Landau levels with both Rashba and Dresselhaus coupling

An electron in the continuum plane has H = ½π² + 0.4(σ_xπ_y − σ_yπ_x) + 0.1(σ_xπ_x − σ_yπ_y) − 0.25σ_z, with π = p + ½(−y, x) for a field B = 1, Pauli matrices σ and ħ = m = e = 1. With n the Landau index, the parity (−1)ⁿσ_z is conserved. Enclose E, the second Landau level of parity +1.

Bounds, including intermediate ones, are rounded outwards (lower ones down, upper ones up). Relative gaps and percentages come from the printed numbers.

The state (n, σ_z) has energy (n + ½) − 0.25σ_z. The Rashba term joins (n, ↑) to (n + 1, ↓), with the squared element 2·1·0.4²(n + 1) = 0.32(n + 1). The Dresselhaus term joins (n, ↓) to (n + 1, ↑), with 0.02(n + 1). The sector is a chain with energies aᵢ and bonds bᵢ from i to i + 1:
i | n, spin | aᵢ | bᵢ²
0 | 0, ↑ | 0.25 | 0.32
1 | 1, ↓ | 1.75 | 0.04
2 | 2, ↑ | 2.25 | 0.96
3 | 3, ↓ | 3.75 | 0.08
4 | 4, ↑ | 4.25 | 1.6
5 | 5, ↓ | 5.75 | 0.12
6 | 6, ↑ | 6.25 | 2.24
7 | 7, ↓ | 7.75 | 0.16

Cutting the chain gives upper bounds. For lower bounds, Cauchy–Schwarz trades each bond b of the tail for shifts −w and −b²/w of its two sites. If the tail then stays above ε, there are at most as many levels below ε as negative pivots dᵢ = aᵢ − ε − bᵢ²/dᵢ₊₁.

Keep 3 sites, with w alternating between 0.47 and 0.038 from b₂ on. Site 3 becomes 3.75 − 0.038 − 0.96/0.47 ≥ 1.66, and site 4 becomes 4.25 − 0.47 − 0.08/0.038 ≥ 1.67. Every two sites these rise by 0.64 and 0.95. At ε = 1.65:
  d₂ = 0.6 − 0.47 ≈ 0.130
  d₁ = 0.1 − 0.04/0.130 ≈ −0.208
  d₀ = −1.4 + 0.32/0.208 ≈ 0.14
With one negative pivot, E ≥ 1.65. The plain cut at ε = 1.86 has
  d₂ = 0.39
  d₁ = −0.11 − 0.04/0.390 ≈ −0.2126
  d₀ = −1.61 + 0.32/0.2126 ≈ −0.10
With two negative pivots, E ≤ 1.86.

Keep 6 sites, with w alternating between 0.029 and 0.37 from b₅ on. Site 6 becomes 6.25 − 0.37 − 0.12/0.029 ≥ 1.7420689, and site 7 becomes 7.75 − 0.029 − 2.24/0.37 ≥ 1.6669459. Every two sites these rise by 0.62 and 0.27. At ε = 1.6578220:
  d₅ = 4.092178 − 0.029 ≈ 4.063178
  d₄ = 2.592178 − 1.6/4.063178 ≈ 2.19839757
  d₃ = 2.092178 − 0.08/2.19839757 ≈ 2.055787858
  d₂ = 0.592178 − 0.96/2.055787858 ≈ 0.125203747
  d₁ = 0.092178 − 0.04/0.125203747 ≈ −0.22730126
  d₀ = −1.407822 + 0.32/0.22730126 ≈ 0.0000013
With one negative pivot, E ≥ 1.6578220. The plain cut at ε = 1.6578283 has
  d₅ = 4.0921717
  d₄ = 2.5921717 − 1.6/4.092172 ≈ 2.2011813
  d₃ = 2.0921717 − 0.08/2.2011813 ≈ 2.05582758
  d₂ = 0.5921717 − 0.96/2.05582758 ≈ 0.12520647
  d₁ = 0.0921717 − 0.04/0.12520647 ≈ −0.22730061
  d₀ = −1.4078283 + 0.32/0.22730061 ≈ −0.0000010
With two negative pivots, E ≤ 1.6578283.

In exact arithmetic, with gaps relative to the cyclotron energy 1:
sites | first w | lower | upper | relative gap | seconds
2 | 0.37 | 1.60 | 1.94 | 0.34 | 0.03
3 | 0.47 | 1.65 | 1.86 | 0.21 | 0.03
4 | 0.037 | 1.6577 | 1.6627 | 0.0050 | 0.03
5 | 0.4 | 1.65780 | 1.65857 | 7.7e-4 | 0.03
6 | 0.029 | 1.6578220 | 1.6578283 | 6.3e-6 | 0.04
8 | 0.026 | 1.6578221738 | 1.6578221762 | 2.4e-9 | 0.03

The eigenstate's weights on sites 0 to 5 are about 0.03752, 0.23238, 0.59296, 0.13469, 0.00223 and 2.2e-4 (uncertified). They give ⟨σ_z⟩ ≈ 0.265. Second-order perturbation theory from site 1 gives 1.75 + 0.32/1.5 − 0.04/0.5 ≈ 1.883, which is above the best upper bound by 23% of 1.

The first three levels of each parity:
parity | level | lower | upper
+1 | 1 | 0.05847 | 0.05848
+1 | 2 | 1.65782 | 1.65783
+1 | 3 | 2.03859 | 2.03860
−1 | 1 | 0.67412 | 0.67413
−1 | 2 | 0.97308 | 0.97309
−1 | 3 | 2.56369 | 2.56370
The ground level has parity +1, and the first gap lies between 0.61564 and 0.61566, against 0.5 without spin–orbit coupling.